Bottom of the lowest band, from local energies, in a centred rectangular lattice with plane group cm

A particle in the infinite continuum has H = −∇² + V, where

V = C₁ − 0.8 C₂ + 0.8 C₃
C₁ = cos x sin y
C₂ = cos 2y
C₃ = sin 2y

The coordinates are the phases bᵢ·r of the conventional cell's reciprocal basis, so ∇² = ∂x² + 0.5∂y², with energies in units of ħ²b₁²/2m. Reciprocal vectors G = (h, j) have integer entries with h + j even, and |G|² = h² + 0.5j². Bound the least energy E₀, which is measured from V's mean.

Bounds are rounded outwards (lower ones down, upper ones up). Percentages come from the printed numbers.

Term by term V ≥ −(1×1 + 0.8×1 + 0.8×1) = −2.6, and subdividing the cell proves V ≥ v = −1.61. To improve on E₀ ≥ −1.61, write H = (∇ + ∇S)†·(∇ + ∇S) + ε, with S real and periodic. Here ε = V + ∇²S − |∇S|² is the local energy of exp(−S). The first term is nonnegative and annihilates exp(−S), so min ε ≤ E₀ ≤ max ε (Barta).

Build S from C₁, C₂ and C₃. Each symmetrized wave C below has −∇²C = tC, so its coefficient in ∇Cᵢ·∇Cⱼ is that in CᵢCⱼ times (tᵢ + tⱼ − t)/2.

wave | t | size at most
C₁ | 1.5 | 1
C₂ | 2 | 1
C₃ | 2 | 1
C₄ = cos x cos y | 1.5 | 1
C₅ = cos 2x | 4 | 1
C₆ = cos x cos 3y | 5.5 | 1
C₇ = cos x sin 3y | 5.5 | 1
C₈ = cos 2x cos 2y | 6 | 1
C₉ = cos 4y | 8 | 1
C₁₀ = sin 4y | 8 | 1

C₁² = 1/4 − (1/4) C₂ + (1/4) C₅ − (1/4) C₈, so |∇C₁|² = 3/8 − (1/8) C₂ − (1/8) C₅ + (3/8) C₈
C₁C₂ = −(1/2) C₁ + (1/2) C₇, so ∇C₁·∇C₂ = −(1/2) C₁ − (1/2) C₇
C₁C₃ = (1/2) C₄ − (1/2) C₆, so ∇C₁·∇C₃ = (1/2) C₄ + (1/2) C₆
C₂² = 1/2 + (1/2) C₉, so |∇C₂|² = 1 − C₉
C₂C₃ = (1/2) C₁₀, so ∇C₂·∇C₃ = −C₁₀
C₃² = 1/2 − (1/2) C₉, so |∇C₃|² = 1 + C₉

For S = s₁C₁ + s₂C₂ + s₃C₃, ε has mean −0.375 s₁² − s₂² − s₃², and its terms include C₁ times 1 − 1.5 s₁ + s₁s₂, C₂ times −0.8 − 2 s₂ + 0.125 s₁² and C₃ times 0.8 − 2 s₃.

The coefficients 2/3, −0.4 and 0.4 would make ∇²S cancel V. Tuned for a term-by-term estimate, S = 0.51 C₁ − 0.37 C₂ + 0.37 C₃ gives
ε = −0.3713375 + 0.0463 C₁ − 0.0274875 C₂ + 0.06 C₃ − 0.1887 C₄ + 0.0325125 C₅ − 0.1887 C₆ − 0.1887 C₇ − 0.0975375 C₈ − 0.2738 C₁₀.
The waves add up to at most 1.1038 in size, so E₀ ≥ −1.476.

Tuned for the true minimum, S = 0.43 C₁ − 0.28 C₂ + 0.23 C₃ gives
ε = −0.2006375 + 0.2346 C₁ − 0.2168875 C₂ + 0.34 C₃ − 0.0989 C₄ + 0.0231125 C₅ − 0.0989 C₆ − 0.1204 C₇ − 0.0693375 C₈ + 0.0255 C₉ − 0.1288 C₁₀.
At (0, 0), ε ≈ −0.636, and subdivision proves −0.637 ≤ ε ≤ 0.73 everywhere.

Since min ε is concave in S, it can be maximized numerically, and then proved by subdivision. The listed waves join S in order of their terms' sizes in the last ε above. The shortfall is measured from the upper end of −0.3812 ≤ E₀ ≤ −0.3811, which Ritz's method and a Schur complement give in 485 fully symmetric functions (the ground state is positive, so it has that symmetry).

waves in S | rounded coefficients of C₁, C₂, C₃ | E₀ ≥ | relative shortfall | time
C₁, C₂ and C₃ | 0.42, −0.28, 0.24 | −0.636 | 67% | 31 ms
+ C₇, C₁₀ | 0.46, −0.36, 0.28 | −0.551 | 45% | 42 ms
+ C₄, C₆, C₈ | 0.45, −0.32, 0.35 | −0.449 | 18% | 64 ms
+ C₅, C₉ | 0.47, −0.31, 0.33 | −0.440 | 15% | 85 ms
+ 10 more from the previous row's ε | 0.49, −0.33, 0.35 | −0.405 | 6.3% | 0.2 s
+ 20 more from the previous row's ε | 0.51, −0.34, 0.36 | −0.393 | 3.1% | 1.1 s

Second-order perturbation theory gives −1²×(1/4)/1.5 − 0.8²×(1/2)/2 − 0.8²×(1/2)/2 ≈ −0.4867, which is provably too low, by about 28% of |E₀|.

Scale V by λ, and compare the first row's bound and relative shortfall with those of the Schur complement on the 5 functions of least t, which lowers λV among the rest to a floor proved afresh for each λ. Barta's bounds use the unrounded coefficients.

λ | E₀ at most | floor of λV | rounded coefficients in S | Barta | Schur
0.25 | −0.0286395 | −0.401 | 0.14, −0.095, 0.088 | −0.0656 (129%) | −0.0286484 (0.031%)
1 | −0.3811 | −1.61 | 0.42, −0.28, 0.24 | −0.636 (67%) | −0.3867 (1.5%)
4 | −3.43 | −6.41 | 1.1, −0.70, 0.50 | −4.06 (18%) | −4.27 (24%)
16 | −19.3 | −25.7 | 2.7, −1.6, 0.96 | −20.5 (6.2%) | −27.6 (43%)

Barta's bound is the higher only at λ = 4 and 16.